²²Ne in the p1/2–s1/2–d5/2 shell model with pairing and quadrupole forces, spin 2

²²Ne is modelled as four protons and six neutrons outside an inert ¹²C core, in the finite basis of the orbits 0p1/2, 1s1/2 and 0d5/2 at ε = 0, 3.1 and 3.9 MeV. They interact only through isovector pairing of time-reversed states, with G = 0.6 MeV (so that a J = 0 pair in one orbit gains (j + ½)G), and the force −0.2 MeV·(r₁r₂/b²)² P₂(cos θ₁₂) between distinct nucleons, for oscillator orbitals of length b. Bound E, the lowest of the 925 levels with spin I = 2 and either parity.

After allowing for any numerical error, bounds are rounded outwards (lower ones down, upper ones up). Gaps come from the printed numbers.

Diagonal elements of the interaction V, in MeV:
p1/2–p1/2, J = 0, 1: −0.60, 0
p1/2–s1/2, J = 0, 1: 0, 0 (T = 0) and 0, 0 (T = 1)
p1/2–d5/2, J = 2, 3: 0, 0 (T = 0) and 0, 0 (T = 1)
s1/2–s1/2, J = 0, 1: −0.60, 0
s1/2–d5/2, J = 2, 3: 0.08, −0.40 (T = 0) and −0.08, 0.40 (T = 1)
d5/2–d5/2, J = 0…5: −2.36, −0.37, −0.06, 0.23, 0.28, −0.20
Between J = 0 pairs in p1/2, s1/2, d5/2, V ≈ [−0.60, −0.60, −1.04; −0.60, −0.60, −1.73; −1.04, −1.73, −2.36].

Average over all determinants of protons (p1/2)² (s1/2)², neutrons (p1/2)² (s1/2)² (d5/2)². Pair counts times means of the unrounded V, isospin 0 then 1, are 3·0 + 3·(−0.600) for p1/2–p1/2, 3·0 + 3·(−0.600) for s1/2–s1/2, 2·(−0.200) + 6·0.200 for s1/2–d5/2 and 1·(−0.008) for d5/2–d5/2, with a mean of 0 for the other 24 pairs. With Σε = 20.2, this centroid, taken without regard to spin, is 17.39.

H is the sum over 45 pairs of V + (ε₁ + ε₂)/9, whose lowest eigenvalues, with their (J, T), are at least −3.167 (0⁺, 1), −0.043 (0⁺, 1), −0.001 (1⁺, 0) and 0.048 (3⁺, 0). So E ≥ 45·(−3.167) ≥ −142.52. By Yang's bound one pair state holds at most 10·12/(2·20) = 3 pairs, so filling the multiplets gives E ≥ 9·(−3.167) + 9·(−0.043) + 9·(−0.001) + 18·0.048 ≥ −28.04.

Minimizing ⟨H⟩ over two-body density matrices that obey necessary conditions gives a lower bound. Coupled to good angular momentum, the matrix has 30 entries, with ⟨I²⟩ = 6 (which fixes the spin only on average) and ⟨T²⟩ ≥ 2. D, Q and G require ⟨O†O⟩ ≥ 0 for O = aa, a†a† and a†a, and T1 and T2 require ⟨O†O + OO†⟩ ≥ 0 for a†a†a† and a†a†a, in blocks labelled by the rank, parity and isospin of O. Where a row's optimum clearly violates a block not yet imposed, one is named. The last row gives up isospin averaging, to fix exactly Z = 4 valence protons.
conditions | blocks, largest size | E ≥ | gap | violated eigenvalue | time
D | 16, 3 | −82.81 | 2182% | G(1⁺, 0): −5.3 | 20 ms
DQ | 32, 3 | −77.91 | 2071% | G(0⁻, 0): −4.0 | 30 ms
DG | 36, 3 | 8.12 | 111% | Q(1⁺, 0): −0.049 | 30 ms
DQG | 52, 3 | 8.14 | 111% | T2(1/2⁺, 1/2): −0.16 | 40 ms
+T1 | 75, 8 | 8.74 | 97% | T2(3/2⁺, 1/2): −0.13 | 80 ms
+T2 | 102, 24 | 10.55 | 56% | – | 0.2 s
+sharp Z | 110, 48 | 10.96 | 46% | – | 0.8 s
From above, diagonalization in the better parity sector (2,279 states, 0.2 s) gives 13.00. So 10.96 ≤ E ≤ 13.00 MeV, with the lower bound from the +sharp Z row, whose own certificate isn't printed. Gaps to that upper bound are shares of 4.39 MeV, the trial state's gain below the centroid.

In the trial state, the DQG certificate's squares make up its gap of 4.86 MeV (G 85%, D 15%, Q under 1%). Of its 20 G blocks, these matter most. Listed, from unrounded values, are the lowest eigenvalue at the DQ optimum, the MeV lost if the block is dropped, its squares' value in the trial state, and the main transitions in its leading square.
block | eigenvalue | loss | value | transitions
(3⁺, 0) | −2.44 | 3.2 | 1.25 | 51% d5/2→s1/2, 30% s1/2→d5/2, 19% d5/2→d5/2
(1⁺, 0) | −4.00 | 2.5 | 0.59 | 41% s1/2→s1/2, 37% p1/2→p1/2, 22% d5/2→d5/2
(2⁺, 0) | −2.44 | 0.89 | 0.41 | 59% d5/2→s1/2, 41% s1/2→d5/2
(3⁻, 0) | −2.44 | 0.73 | 0.12 | 95% d5/2→p1/2, 5% p1/2→d5/2
(2⁻, 0) | −2.44 | 0.59 | 0.08 | 95% d5/2→p1/2, 5% p1/2→d5/2
(1⁻, 0) | −4.00 | 0.46 | 0.03 | 96% s1/2→p1/2, 4% p1/2→s1/2
(1⁺, 1) | −1.79 | 0.29 | 0.45 | 61% d5/2→d5/2, 39% s1/2→s1/2
(0⁻, 0) | −4.00 | 0.27 | 0.02 | 96% s1/2→p1/2

The orbits' occupations (uncertified), and the number of pairs in the fullest J = 0 isotriplet:
optimum | p1/2 | s1/2 | d5/2 | pairs
DQ | 2.00 | 2.00 | 6.00 | 29.50
DQG | 3.59 | 2.11 | 4.30 | 3.30
+T1 | 3.91 | 1.87 | 4.22 | 3.30
+T2 | 3.87 | 2.45 | 3.67 | 3.14
diagonalization | 3.92 | 2.02 | 4.06 | 2.99

The lowest level of each of these spins, with the same H, has these two lower bounds and upper bound:
I | DQG | +T2, proton number fixed exactly | E ≤
0 | 7.83 | 10.32 | 10.46
2 | 8.14 | 10.96 | 13.00
4 | 8.96 | 12.57 | 14.13
6 | 10.57 | 15.26 | 17.51
8 | 13.06 | 19.25 | 19.83
10 | 17.55 | 27.21 | 27.34
Above the I = 0 level, I = 2 lies at 0.50 to 2.68, I = 4 lies at 2.11 to 3.81 and I = 6 lies at 4.80 to 7.19 MeV, and I = 8 and 10 lie above it too. A mixture of the I = 0 and 8 trial states has the same ⟨I²⟩ as I = 2 and an energy of at most 11.25, so no further positivity condition could lift that spin's bound above that energy.